A ground-state bootstrap for a spin-½ chain of period two with XXZ, XZ, YY, ZZ and X terms

Each cell n ∈ ℤ has two spins ½, with Pauli matrices (Xₙ, Yₙ, Zₙ) and (X′ₙ, Y′ₙ, Z′ₙ), and

H = Σₙ [−X′ₙXₙ₊₁Z′ₙ₊₁ − 0.5 (X′ₙZₙ₊₁ + YₙY′ₙ + ZₙZ′ₙ + Xₙ)].

Without a trial state, bound ⟨X′ₙZₙ₊₁⟩ and the energy per cell, e, in every translation-invariant ground state.

Bounds are rounded outwards (lower ones down, upper ones up). Widths and percentages come from the printed bounds.

A ground state is stationary and no local operator A can lower its energy, so ⟨[H, A]⟩ = 0 and ⟨A†[H, A]⟩ ≥ 0. For example,

[H, Xₙ] = 2i(−0.5X′ₙ₋₁Yₙ − 0.5YₙZ′ₙ + 0.5ZₙY′ₙ),
[H, Zₙ] = 2i(0.5Yₙ − 0.5XₙY′ₙ + X′ₙ₋₁YₙZ′ₙ),
[H, X′ₙ] = 2i(0.5YₙZ′ₙ − 0.5ZₙY′ₙ − X′ₙ₋₁XₙY′ₙ),
[H, Z′ₙ] = 2i(−0.5YₙX′ₙ + 0.5Y′ₙZₙ₊₁ + Y′ₙXₙ₊₁Z′ₙ₊₁).

A semidefinite program over locally translation-invariant density matrices on four spins (ordered 1, 1′, 2, …) gives only ⟨X′ₙZₙ₊₁⟩ ≥ −1. Each line adds one equation, or the real part of one inequality, rescaled and with its strings translated to the origin. It was picked for its gain and brevity, from up to 12 violated ones tried at that step. Its value at the previous optimum and the program's new bound follow. Any last steps that gained almost nothing are left out.
- A = X₁: ⟨Y₁Y′₁ + Z₁Z′₁ + X′₁Z₂⟩ ≥ 0 (was −1.00), and now ⟨X′ₙZₙ₊₁⟩ ≥ −0.859.
- A = Z₁Y′₁Z₂: ⟨Z₁Z′₁ − X′₁Z₂ + X₁Z₂ − Y₁Y′₁Z₂ − Z₁Y′₁Y₂ + Z₁Y′₁X₂Y′₂⟩ = 0 (was 1.96), and now ⟨X′ₙZₙ₊₁⟩ ≥ −0.772.
- A = 3Y₁ + iZ₁: ⟨10X₁ + Y₁Y′₁ + 9Z₁Z′₁ + 9X′₁Z₂ − 12X′₁Z′₂ + 20X′₁X₂Z′₂⟩ ≥ 6 (was 1.57), and now ⟨X′ₙZₙ₊₁⟩ ≥ −0.757.
- A = Y₁Z′₁: ⟨X₁ − X′₁ − Z₁Z′₁ − 2X′₁Z₂ + Y₁Y′₁Z₂ + X′₁X₂Z′₂ + 2Y₁Y′₁X₂Z′₂⟩ = 0 (was 2.20), and now ⟨X′ₙZₙ₊₁⟩ ≥ −0.721.

Starting afresh from ⟨X′ₙZₙ₊₁⟩ ≤ 1:
- A = Y₁ + 2iZ₁: ⟨5X₁ + 4Y₁Y′₁ + Z₁Z′₁ + X′₁Z₂ − 8X′₁Z′₂ + 10X′₁X₂Z′₂⟩ ≥ 4 (was 1.00), and now ⟨X′ₙZₙ₊₁⟩ ≤ 0.980.

Starting afresh from e ≤ 1.764:
- A = Y₁ + 3iZ₁: ⟨10X₁ + 9Y₁Y′₁ + Z₁Z′₁ + X′₁Z₂ − 12X′₁Z′₂ + 20X′₁X₂Z′₂⟩ ≥ 6 (was −38.93), and now e ≤ 0.305.
- A = Y₁ − 2iZ₁: ⟨5X₁ + 4Y₁Y′₁ + Z₁Z′₁ + X′₁Z₂ + 8X′₁Z′₂ + 10X′₁X₂Z′₂⟩ ≥ −4 (was −10.40), and now e ≤ 0.259.
- A = X₁: ⟨Y₁Y′₁ + Z₁Z′₁ + X′₁Z₂⟩ ≥ 0 (was −1.15), and now e ≤ 0.193.

The state may be averaged over complex conjugation and over the Pauli strings that commute with H, which settles many equations. With the remaining ones that fit the window (for single strings A within it), and the inequalities of all A on k adjacent spins, the bounds are as follows. Widths are those of e, relative to the estimate |e| ≈ 1.54336 from the trial state below.

spins | k | equations | ⟨X′ₙZₙ₊₁⟩ | e | width / |e| | time
4 | 1 | 15 | −0.650 to 0.975 | −1.764 to 0.001 | 114% | 0.08 s
5 | 2 | 32 | 0.140 to 0.488 | −1.7071 to −1.122 | 38% | 1 s

A matrix-product state of bond dimension 32 has ⟨X′ₙZₙ₊₁⟩ = 0.2863 and proves e ≤ −1.54336. On five spins:

conditions | ⟨X′ₙZₙ₊₁⟩
equations only | −0.733 to 0.733
equations, k = 1 | −0.523 to 0.717
equations, k = 2 | 0.140 to 0.488
e ≤ −1.54336 only | −0.059 to 0.640
equations, k = 2, e ≤ −1.54336 | 0.205 to 0.446

The interval from commutators, of width 0.348, is 2.0 times narrower than the one from the trial energy, of width 0.699. On five spins positivity alone gives e ≥ −1.7299, and commutators raise that to −1.7071, closing about 12% of its gap to −1.54336. Without a trial state, the best bounds are 0.140 ≤ ⟨X′ₙZₙ₊₁⟩ ≤ 0.488 and −1.7071 ≤ e ≤ −1.122. They come from the first table's row for five spins. The programs' certificates are not printed.